Ground-state bootstrap of a Kerr oscillator

A bosonic mode a has, with no cut-off on the number of quanta,
  H = 0.25a†³a³ − 0.5a†²a² − 2a†a − 0.25(a†²a + a†a²).
Bound its lowest eigenvalue E₀ on both sides.

Bounds, including derived ones, are rounded outwards (lower ones down, upper ones up). Widths and growth factors come from the printed numbers.

Means are taken in a ground state, averaged over complex conjugation, so they are real. The equation of motion is
  [a, H] = 0.75a†²a³ − a†a² − 0.5a†a − 0.25a² − 2a
For y(m, n) = ⟨a†ᵐaⁿ⟩, stationarity is the recursion
  0.75(m − n) y(m + 2, n + 2) + 0.25(m − n)(3m + 3n − 7) y(m + 1, n + 1) − 0.25(m − 2n) y(m + 1, n) − 0.25(2m − n) y(m, n + 1) + 0.25(m − n)(m² + mn + n² − 5m − 5n − 4) y(m, n) + 0.25n(n − 1) y(m, n − 1) − 0.25m(m − 1) y(m − 1, n) = 0
Some of its first cases, as ⟨[O, H]⟩ = 0, are
  O = a: 0.75⟨a†²a³⟩ − ⟨a†a²⟩ − 0.25⟨a²⟩ − 0.5⟨a†a⟩ − 2⟨a⟩ = 0
  O = a²: 1.5⟨a†²a⁴⟩ − 0.5⟨a†a³⟩ − 0.5⟨a³⟩ − ⟨a†a²⟩ − 5⟨a²⟩ − 0.5⟨a⟩ = 0
  O = a†a²: 0.75⟨a†³a⁴⟩ + 0.5⟨a†²a³⟩ − 0.75⟨a†²a²⟩ − 3⟨a†a²⟩ − 0.5⟨a†a⟩ = 0
  O = a³: 2.25⟨a†²a⁵⟩ + 1.5⟨a†a⁴⟩ − 0.75⟨a⁴⟩ − 1.5⟨a†a³⟩ − 7.5⟨a³⟩ − 1.5⟨a²⟩ = 0
No operator lowers the ground energy, so ⟨O†[H, O]⟩ ≥ 0:
  O = a: −0.75⟨a†³a³⟩ + ⟨a†²a²⟩ + 0.75⟨a†a²⟩ + 2⟨a†a⟩ ≥ 0
  O = a†: 0.75⟨a†³a³⟩ + 1.25⟨a†²a²⟩ − 0.75⟨a†a²⟩ − 4⟨a†a⟩ − ⟨a⟩ − 2 ≥ 0
  O = a†a: 0.25⟨a†a²⟩ ≥ 0
  O = a²: −1.5⟨a†⁴a⁴⟩ + 0.5⟨a†³a³⟩ + 1.5⟨a†²a³⟩ + 5⟨a†²a²⟩ + 0.5⟨a†a²⟩ ≥ 0
  O = a†²: 1.5⟨a†⁴a⁴⟩ + 11.5⟨a†³a³⟩ − 1.5⟨a†²a³⟩ + 10⟨a†²a²⟩ − 7.5⟨a†a²⟩ − 23⟨a†a⟩ − 6⟨a⟩ − 10 ≥ 0

For a short certificate, H equals −10.3 + v†Gv, where the positive pivots of G's Gaussian elimination show that it is a sum of squares:
  v = (a†a², a†a, a, 1), G = [0.25, 0, −0.5735, −0.471; 0, 0.397, 0.221, −1.92; −0.5735, 0.221, 1.443, 0; −0.471, −1.92, 0, 10.3], pivots ≈ 0.25, 0.40, 0.0044, 0.096
So E₀ ≥ −10.3.

By themselves, squares O†O with O above degree 3 add nothing, since their leading terms can't cancel. They count in the rows that impose both ⟨O†O⟩ ≥ 0 and ⟨O†[H, O]⟩ ≥ 0. The table has the least and greatest ⟨H⟩ that the constraints allow, for all O up to a degree, from exactly checked semidefinite duals. The width between them is relative to 3.70, the best upper bound's gain over the best coherent state, whose energy is about −6.380.

constraints | free moments | lower | upper | width | seconds
squares only | 15 | −10.0874 | none | — | 0.02
both, degree 3 | 17 | −10.0870 | −9.68 | 0.11 | 0.06
both, degree 4 | 22 | −10.0825 | −10.012 | 0.019 | 0.1
both, degree 5 | 27 | −10.07997386 | −10.0776 | 6.4×10⁻⁴ | 0.2
both, degree 6 | 32 | −10.07997386 | −10.07997385 | 2.7×10⁻⁹ | 0.5

A trial state with 70 oscillator states gives E₀ ≤ −10.07997385. With constraints left out at degree 4, each bound's distance from the opposite end of the best interval, [−10.07997386, −10.07997385], grows by the factor in brackets:

restriction | lower | upper
O above degree 3 only annihilates | −10.0847 (×1.9) | −9.73 (×5.1)
O above degree 3 has at most one creation operator | −10.0834 (×1.4) | −9.80 (×4.1)
⟨O†[H, O]⟩ ≥ 0 only to degree 3, stationarity kept | −10.0827 (×1.1) | −9.83 (×3.7)
⟨O†O⟩ only to degree 3 | −10.0837 (×1.5) | −9.94 (×2.1)

With ⟨H⟩ at most the trial state's energy, the constraints bound other means, beside uncertified values.

mean of | certified at degree 4 | an optimum with squares only
a†a | [3.925, 3.939] | 3.93
a†²a² | [11.936, 12.023] | 11.98
a† + a | [3.166, 3.189] | 3.17
a†² + a² | [3.032, 3.051] | 3.00

The best coherent state, rounded to a = 1.7, gives E₀ ≤ −6.378. On the Fock states |2⟩, |3⟩, |4⟩, |5⟩, |6⟩,
  H = [−5, −0.5√3, 0, 0, 0; −0.5√3, −7.5, −1.5, 0, 0; 0, −1.5, −8, −√5, 0; 0, 0, −√5, −5, −1.25√6; 0, 0, 0, −1.25√6, 3],
and the vector (0.11, 0.62, 1, 0.51, 0.12) gives E₀ ≤ −10.0744. The ratio ⟨a†²a²⟩/⟨a†a⟩² is in [0.769, 0.781], so the number distribution is narrower than Poisson's.